Three-index conditions on a few orbitals: the cyano radical (CN) at 2.3 Å, (9e, 8o)

The bond is stretched from 1.17 to 2.3 Å. H is the Coulomb Hamiltonian of 9 electrons in the 8 natural orbitals of a ²B₁ CASSCF/cc-pVTZ solution, with 2 inner orbitals (2 a₁) kept full. This finite model is defined by its integrals in double precision, and its lower bounds say nothing about the continuum.

Orbitals (C2v labels; main atomic weights):
1 (a₁): N 2sσ
2 (a₁): C 2sσ
3 (a₁): σ; N 2p 53%, C 2p 47%
4 (b₂): π; N 2p 51%, C 2p 49%
5 (b₁): N 2pπ
6 (b₂): π*; C 2p 51%, N 2p 49%
7 (a₁): σ*; C 2p 52%, N 2p 46%
8 (b₁): C 2pπ

The determinant Φ with occupations |22221000⟩ and unpaired spins up lies at −91.7942 hartree. E is H's lowest doublet eigenvalue, in millihartree (mEh) from there, and −E will be called the correlation energy. On which orbitals must T1 and T2′ be imposed to mend the DQG lower bound?

Energy bounds are rounded outwards (lower ones down, upper ones up). The gaps and percentages that follow come from the printed numbers.

⟨H⟩ is linear in the one- and two-electron density matrices (the moments), so its minimum under conditions that every state obeys is a lower bound, here certified in interval arithmetic. The minimizing moments are called the optimum. With annihilators a, occupations n = a†a and their total N, ⟨B†B⟩ ≥ 0 for any linear combination B of monomials aa (D), a†a† (Q) or a†a (G). For aaa (T1) or a†aa (T2), the three-electron terms cancel in ⟨B†B + BB†⟩ ≥ 0. T2′ is ⟨B†B + CC†⟩ ≥ 0, where C is of type a†aa and B adds single annihilators to it. With S_z = S = 1/2, the sum rules are ⟨X(N↑ − 5)⟩ = ⟨X(N↓ − 4)⟩ = ⟨XS₊⟩ = 0 for X = 1 or a†a.

Full CI (588 ²B₁ functions) gives a state Ψ with the leading weights |22221000⟩ 0.373, |22201200⟩ 0.173, |22211100⟩ 0.145, |22111110⟩ 0.079, |22021020⟩ 0.057, |22001220⟩ 0.045 and occupations 1.998, 1.950, 1.574, 1.238, 0.999, 0.763, 0.425, 0.054. With such a weight, Φ may lie well above the Hartree–Fock determinant, which would make relative gaps look smaller. Another doublet lies only about 36 mEh higher, so an optimum may resemble a mixture of states more than Ψ. Ψ proves E ≤ −318.504 and is numerically exact, so a lower bound's gap to that is its own slack. DQG gives E ≥ −341.8 in 0.8 s, a gap of 23.296 mEh, or 7.3% of the correlation energy.

Restricted to k orbitals, T1 and T2′ are matrices with one row for each operator, or C(2k,3) + 2k C(2k,2) + 2k rows. The DQG optimum, with (uncertified) occupations 1.992, 1.873, 1.568, 1.245, 1.017, 0.715, 0.358, 0.231, violates them by over 10⁻⁵ on 12 of the 28 pairs, 50 of the 56 triples and 70 of the 70 quadruples of orbitals. An eigenvalue is the least value of a condition's mean square over B with coefficients of norm 1. Each line below adds the conditions on one of the most violated sets to DQG, or on all sets of a size at once, as separate matrices.
orbitals | rows | lowest eigenvalue | E ≥ | DQG gap closed
{5,8} | 32 | −0.017 | −341.6 | 0.9%
{2,8} | 32 | −0.0091 | −341.3 | 2.1%
{3,5,7} | 116 | −0.042 | −341.0 | 3.4%
{2,3,7} | 116 | −0.036 | −337.96 | 16%
{2,4,6} | 116 | −0.034 | −338.9 | 12%
{3,5,7,8} | 288 | −0.054 | −339.5 | 9.9%
{2,3,5,7} | 288 | −0.046 | −336.97 | 21%
{3,4,5,7} | 288 | −0.044 | −340.9 | 3.9%
{3,4,6,7} | 288 | −0.043 | −340.0 | 7.7%
all pairs | 896 | – | −341.0 | 3.4%
all triples | 6496 | – | −334.08 | 33%

Now grow the best of those quadruples, 2 [C 2sσ], 3 [σ], 5 [N 2pπ] and 7 [σ*], by adding each time the orbital that exposes the lowest eigenvalue. The DQG optimum violates T1 on the set. Take B₁ = a₇↓a₇↑a₅↑ and B₂ = a₇↑a₅↓a₃↑ (braces are anticommutators).
rounded mean of | Ψ | DQG
{B₁†, B₁} = n₅↑n₇↑n₇↓ + (1−n₅↑)(1−n₇↑)(1−n₇↓) = 1 − n₅↑ − n₇↑ − n₇↓ + n₅↑n₇↑ + n₅↑n₇↓ + n₇↑n₇↓ | 0.216 | 0.244
{B₂†, B₂} = n₃↑n₅↓n₇↑ + (1−n₃↑)(1−n₅↓)(1−n₇↑) | 0.076 | 0.030
{B₁†, B₂} = −[n₇↑ + (1−n₇↑)]a†₅↑a†₇↓a₅↓a₃↑ = −a†₅↑a†₇↓a₅↓a₃↑ | −0.122 | −0.107
In the last column the cross term's size exceeds the Cauchy–Schwarz limit √(0.244×0.030) = 0.086. For B = B₁ + 2B₂, ⟨B†B + BB†⟩ = 0.244 + 4×0.030 − 4×0.107 = −0.064, against 0.032 in Ψ.
The DQG optimum violates T2′ on the set. Take B₁ = a†₅↓a₇↓a₇↑ and B₂ = a†₅↑a₇↑a₃↑.
rounded mean of | Ψ | DQG
{B₁†, B₁} = (1−n₅↓)n₇↑n₇↓ + n₅↓(1−n₇↑)(1−n₇↓) = n₅↓ − n₅↓n₇↑ − n₅↓n₇↓ + n₇↑n₇↓ | 0.216 | 0.250
{B₂†, B₂} = n₃↑(1−n₅↑)n₇↑ + (1−n₃↑)n₅↑(1−n₇↑) | 0.076 | 0.028
{B₁†, B₂} = −[n₇↑ + (1−n₇↑)]a†₅↑a†₇↓a₅↓a₃↑ = −a†₅↑a†₇↓a₅↓a₃↑ | −0.122 | −0.107
In the last column the cross term's size exceeds the Cauchy–Schwarz limit √(0.250×0.028) = 0.084. For B = B₁ + 2B₂, ⟨B†B + BB†⟩ = 0.250 + 4×0.028 − 4×0.107 = −0.066, against 0.032 in Ψ. With 288 rows on {2,3,5,7} (0.9 s), E ≥ −336.97: 21% of the DQG gap is closed.

Adding orbital 1, 4, 6 or 8 would expose an eigenvalue of −0.0090, −0.0084, −0.020 or −0.044, so 8 [C 2pπ] is next. The previous optimum violates T1 on the enlarged set. For B = a₈↓a₇↑a₂↑, {B†, B} = n₂↑n₇↑n₈↓ + (1−n₂↑)(1−n₇↑)(1−n₈↓) = 1 − n₂↑ − n₇↑ − n₈↓ + n₂↑n₇↑ + n₂↑n₈↓ + n₇↑n₈↓ has the mean 0.001 in Ψ, but −0.006 in that optimum.
The previous optimum violates T2′ on the enlarged set. Take B₁ = a†₃↑a₈↑a₅↓, B₂ = a†₇↑a₈↑a₅↓ and B₃ = a†₃↑a₅↓a₅↑.
rounded mean of | Ψ | optimum
{B₁†, B₁} = (1−n₃↑)n₅↓n₈↑ + n₃↑(1−n₅↓)(1−n₈↑) = n₃↑ − n₃↑n₅↓ − n₃↑n₈↑ + n₅↓n₈↑ | 0.647 | 0.596
{B₂†, B₂} = n₅↓(1−n₇↑)n₈↑ + (1−n₅↓)n₇↑(1−n₈↑) | 0.165 | 0.148
{B₃†, B₃} = (1−n₃↑)n₅↑n₅↓ + n₃↑(1−n₅↑)(1−n₅↓) | 0.001 | 0.010
{B₁†, B₂} = −[n₅↓n₈↑ − (1−n₅↓)(1−n₈↑)]a†₇↑a₃↑ = (1 − n₅↓ − n₈↑)a†₇↑a₃↑ | −0.148 | −0.154
{B₁†, B₃} = −[(1−n₃↑)n₅↓ − n₃↑(1−n₅↓)]a†₈↑a₅↑ = (n₃↑ − n₅↓)a†₈↑a₅↑ | −0.005 | −0.039
{B₂†, B₃} = −[n₅↓ + (1−n₅↓)]a†₃↑a†₈↑a₇↑a₅↑ = −a†₃↑a†₈↑a₇↑a₅↑ | −0.008 | −0.043
For B = B₁ + 2B₂ + 4B₃, the last column gives ⟨B†B + BB†⟩ = 0.596 + 4×0.148 + 16×0.010 − 4×0.154 − 8×0.039 − 16×0.043 = −0.268, against 0.563 in Ψ. With 580 rows on {2,3,5,7,8} (1.4 s), E ≥ −332.85: 38% of the DQG gap is closed.

Adding orbital 1, 4 or 6 would expose an eigenvalue of −0.0098, −0.013 or −0.022, so 6 [π*] is next. The previous optimum violates T2′ on the enlarged set. Take B₁ = a†₃↑a₇↓a₅↓, B₂ = a†₆↑a₆↓a₅↓ and B₃ = a†₇↑a₇↓a₅↓.
rounded mean of | Ψ | optimum
{B₁†, B₁} = (1−n₃↑)n₅↓n₇↓ + n₃↑(1−n₅↓)(1−n₇↓) = n₃↑ − n₃↑n₅↓ − n₃↑n₇↓ + n₅↓n₇↓ | 0.6539 | 0.6340
{B₂†, B₂} = n₅↓(1−n₆↑)n₆↓ + (1−n₅↓)n₆↑(1−n₆↓) | 0.0714 | 0.0726
{B₃†, B₃} = n₅↓(1−n₇↑)n₇↓ + (1−n₅↓)n₇↑(1−n₇↓) | 0.0511 | 0.0380
{B₁†, B₂} = −[n₅↓ + (1−n₅↓)]a†₆↑a†₇↓a₆↓a₃↑ = −a†₆↑a†₇↓a₆↓a₃↑ | 0.0162 | 0.0037
{B₁†, B₃} = −[n₅↓n₇↓ − (1−n₅↓)(1−n₇↓)]a†₇↑a₃↑ = (1 − n₅↓ − n₇↓)a†₇↑a₃↑ | −0.1057 | −0.1253
{B₂†, B₃} = [n₅↓ + (1−n₅↓)]a†₆↓a†₇↑a₇↓a₆↑ = a†₆↓a†₇↑a₇↓a₆↑ | −0.0357 | −0.0380
For B = B₁ + 2B₂ + 4B₃, the last column gives ⟨B†B + BB†⟩ = 0.6340 + 4×0.0726 + 16×0.0380 + 4×0.0037 − 8×0.1253 − 16×0.0380 = −0.0632, against 0.4051 in Ψ. With 1,024 rows on {2,3,5,6,7,8} (1.9 s), E ≥ −331.65: 44% of the DQG gap is closed.

Adding orbital 1 or 4 would expose an eigenvalue of −0.011 or −0.039, so 4 [π] is next. The previous optimum violates T1 on the enlarged set. Take B₁ = a₈↓a₄↓a₂↓ and B₂ = a₈↓a₆↓a₂↓.
rounded mean of | Ψ | optimum
{B₁†, B₁} = n₂↓n₄↓n₈↓ + (1−n₂↓)(1−n₄↓)(1−n₈↓) = 1 − n₂↓ − n₄↓ − n₈↓ + n₂↓n₄↓ + n₂↓n₈↓ + n₄↓n₈↓ | 0.002 | 0.009
{B₂†, B₂} = n₂↓n₆↓n₈↓ + (1−n₂↓)(1−n₆↓)(1−n₈↓) | 0.001 | 0.005
{B₁†, B₂} = [n₂↓n₈↓ − (1−n₂↓)(1−n₈↓)]a†₄↓a₆↓ = −(1 − n₂↓ − n₈↓)a†₄↓a₆↓ | 0.000 | −0.018
In the last column the cross term's size exceeds the Cauchy–Schwarz limit √(0.009×0.005) = 0.007. For B = B₁ + B₂, ⟨B†B + BB†⟩ = 0.009 + 0.005 − 2×0.018 = −0.022, against 0.003 in Ψ.
The previous optimum violates T2′ on the enlarged set. Take B₁ = a†₆↑a₈↓a₂↓ and B₂ = a†₄↑a₈↓a₂↓.
rounded mean of | Ψ | optimum
{B₁†, B₁} = n₂↓(1−n₆↑)n₈↓ + (1−n₂↓)n₆↑(1−n₈↓) = n₆↑ − n₂↓n₆↑ + n₂↓n₈↓ − n₆↑n₈↓ | 0.002 | 0.011
{B₂†, B₂} = n₂↓(1−n₄↑)n₈↓ + (1−n₂↓)n₄↑(1−n₈↓) | 0.002 | 0.010
{B₁†, B₂} = −[n₂↓n₈↓ − (1−n₂↓)(1−n₈↓)]a†₄↑a₆↑ = (1 − n₂↓ − n₈↓)a†₄↑a₆↑ | 0.000 | −0.024
In the last column the cross term's size exceeds the Cauchy–Schwarz limit √(0.011×0.010) = 0.010. For B = B₁ + B₂, ⟨B†B + BB†⟩ = 0.011 + 0.010 − 2×0.024 = −0.027, against 0.004 in Ψ. With 1,652 rows on {2,3,4,5,6,7,8} (4.1 s), E ≥ −323.68: 78% of the DQG gap is closed.

Orbital 1 [N 2sσ] comes last. With 2,496 rows on {1,2,3,4,5,6,7,8} (9.4 s), E ≥ −320.327: 92% of the DQG gap is closed, and 1.823 mEh (0.57% of the correlation energy) is left.

So 7 of the 8 orbitals, with 66% of the rows, bring 84% of what all 8 gain.